Bosons with density-assisted hopping on the fishbone chain at filling 1

Each site of the infinite fishbone chain (a backbone of A sites, each with two B sites hanging from it) holds any number of bosons, n = b†b. An A site (1/3 of all) has 2 backbone bonds and 2 side bonds, and a B site has 1 side bond.
H = −Σ_backbone K_ij − 2 Σ_side K_ij + Σ u_i, with K_ij = b_i†b_j + (1/8)b_i†(n_i + n_j)b_j + h.c. and u = 8n(n − 1).
Bound e, the lowest energy per site at mean density ⟨n⟩ = 1.

Bounds and percentage ranges are rounded outwards (lower ends down, upper ends up). Gaps and other percentages come from the printed numbers.

Anderson's bound writes H as a sum of overlapping cluster Hamiltonians h, each at least its lowest level. A chemical potential handles the density: replacing u by v = u − 5.3n shifts e by −5.3. Each h conserves N = Σ n, so small N can be diagonalized (levels at or near the minimum are rounded down, to certified floors). For the tail of large N, h is bounded by a sum of one-site floors, since K_ij ≤ κ_i + κ_j with κ = (7/8)n + ¼n².
A backbone bond has h = −K₁₂ + (1/6)(v₁ + v₂). On |1, 1⟩, |2, 0⟩ (symmetrized) it is [−53/30, −9/4; −9/4, 0.9]. For N = 0…4 the lowest levels are 0, −1.883, −3.0488, −3.042, −2.01. For whole n the floor is (13/12)n² − (371/120)n ≥ 2n − 5.85 on each end, so h ≥ 2N − 11.7, which is at least −1.7 from N = 5 on.
A side bond, from A to B, has h = −2K₁₂ + (1/3)v₁ + v₂. On |0, 2⟩, |1, 1⟩, |2, 0⟩ it is [5.4, −(9/4)√2, 0; −(9/4)√2, −106/15, −(9/4)√2; 0, −(9/4)√2, 1.8]. For N = 0…3 the lowest levels are 0, −6.202, −8.743, −7.016. For whole n the floor is (13/6)n² − (371/60)n ≥ 5n − 14.05 on A and 7.5n² − 15.05n ≥ 5n − 12.55 on B, so h ≥ 5N − 26.6, which is at least −6.6 from N = 4 on.
So e ≥ 5.3 + 1/3 × (−3.0488) + 2/3 × (−8.743) ≥ −1.545.

For the star of bonds around an A site, let h be 0.91u − 4.71n at the centre, plus the mean of 0.09u − 0.45n − K over its 2 backbone neighbours, plus the mean of 2u − 10.32n − 4K over its 2 side neighbours. For N = 0…8 the lowest levels are 0, −7.803, −13.829, −17.695, −18.236, −18.5944, −18.587, −18.308, −17.715, and none is below −16.826 from there to N = 16. For whole n the floor is 6.03n² − 16.365n ≥ 2.1n − 12.81 on the centre, 0.235n² − 1.0225n ≥ 2.1n − 10.3425 on each of 2 tips and 7.5n² − 14.91n ≥ 2.1n − 9.51 on each of 2 tips, so h ≥ 2.1N − 52.515, which is at least −16.815 from N = 17 on. The stars add up to H with u replaced by u − 5.16n, so e ≥ 5.16 + 1/3 × (−18.5944) ≥ −1.039.

Trial states bound e from above. The best Gutzwiller product of one-site states that was found has probabilities P(0), P(1), … ≈ 0.128, 0.705, 0.160, 0.007, <0.001, … with |⟨b⟩| = 0.84 on A, and 0.076, 0.873, 0.051, <0.001, … with |⟨b⟩| = 0.56 on B. From its unrounded amplitudes, on-site energy 1.538 and hopping −2.0118 give e ≤ −0.473. Products of clusters of 2 and 1 sites, holding 1/2 of the side bonds, give −0.616. A pair gas starts from n = 1 everywhere, with energy 0. Exciting a bond to (|2, 0⟩ + |0, 2⟩)/√2 costs Δ = 16, with matrix element τ = 9/4 and 9/2 on backbone and side bonds. Let ψ be the square root of a distribution that excites disjoint bonds with weight y² each, y = 0.11 and 0.24. As ψ ≥ 0 and no off-diagonal element of H is positive, other hops can be dropped, and a bond that is excited with probability w adds at most w(Δ − 2τ/y). The monomer–dimer recursion gives w ≥ 0.009454 and 0.05067. With 1/3 and 2/3 bonds per site that adds at most −0.804, so e ≤ −0.804. Matrix-product states of bond dimension 2, 4, 8 and 12 give −0.747, −0.953, −0.957 and −0.957.

In the table, a cluster's bonds first have equal weights within a class, each with its share of its ends. Then each u, n and bond gets its own weight. The chemical potential is optimized for every entry. Sectors up to the listed N are certified one by one, on symmetric states, which hold the lowest level by Perron–Frobenius. Gaps from the reweighted bounds to −0.957 are relative to T = 1.94, the size of the hopping energy in the matrix-product state.
clusters | sites | N ≤ | states in the largest sector | e ≥ (equal) | e ≥ (reweighted) | gap | seconds
bonds | 2, 2 | 24 | 25 | −1.545 | −1.483 | 27% | 0.2
stars | 5 | 16 | 1485 | −1.058 | −1.038 | 4.2% | 1
sections 2 sites long | 6 | 15 | 2508 | −1.073 | −1.073 | 6.0% | 0.8

Once averaged over the lattice's symmetries, a state has the same ⟨n⟩, ⟨u⟩ and ⟨K⟩ throughout each class, and reweighting exploits that. The optimum of the equally weighted stars has these uncertified averages:
part | averages | its best share of the class's u or K
α: 1 A site of degree 4 | ⟨n⟩ = 1.05, ⟨u⟩ = 2.17 | 0.91
β: 2 A sites of degree 1 | ⟨n⟩ = 1.00, ⟨u⟩ = 0.82 | 0.09
γ: 2 B sites of degree 1 | ⟨n⟩ = 0.98, ⟨u⟩ = 0.66 | 1.00
2 backbone bonds α–β | ⟨K⟩ = 1.13 | 1.00
2 side bonds α–γ | ⟨K⟩ = 1.33 | 1.00
After reweighting, ⟨u⟩ = 2.05 on A sites, ⟨u⟩ = 0.65 on B sites, ⟨K⟩ = 1.28 on backbone bonds and ⟨K⟩ = 1.30 on side bonds. Leaving the weights of n or of u unoptimized gives −1.041 or −1.050. With all weights free, also making equivalent sites agree on every P(n) up to n = 4 adds nothing visible. At the reweighted optimum (−1.038) the 5-site cluster has N = 5 and 6 with weights 0.92 and 0.08. Thus −1.038 ≤ e ≤ −0.957, and the Gutzwiller bound is too high by 24% to 30% of T.

With the hopping scaled by s, using reweighted stars:
s | e ≥ | Gutzwiller e ≤ | its largest |⟨b⟩|
1/4 | −0.061 | 0.000 | 0
1/2 | −0.248 | 0.000 | 0
3/4 | −0.572 | −0.083 | 0.63
5/4 | −1.646 | −1.061 | 0.93
As e is concave in s, the true hopping energy at s = 1 is at least (−1.646 + 0.957)/0.25 = −2.756 and at most (−0.957 + 0.572)/0.25 = −1.54.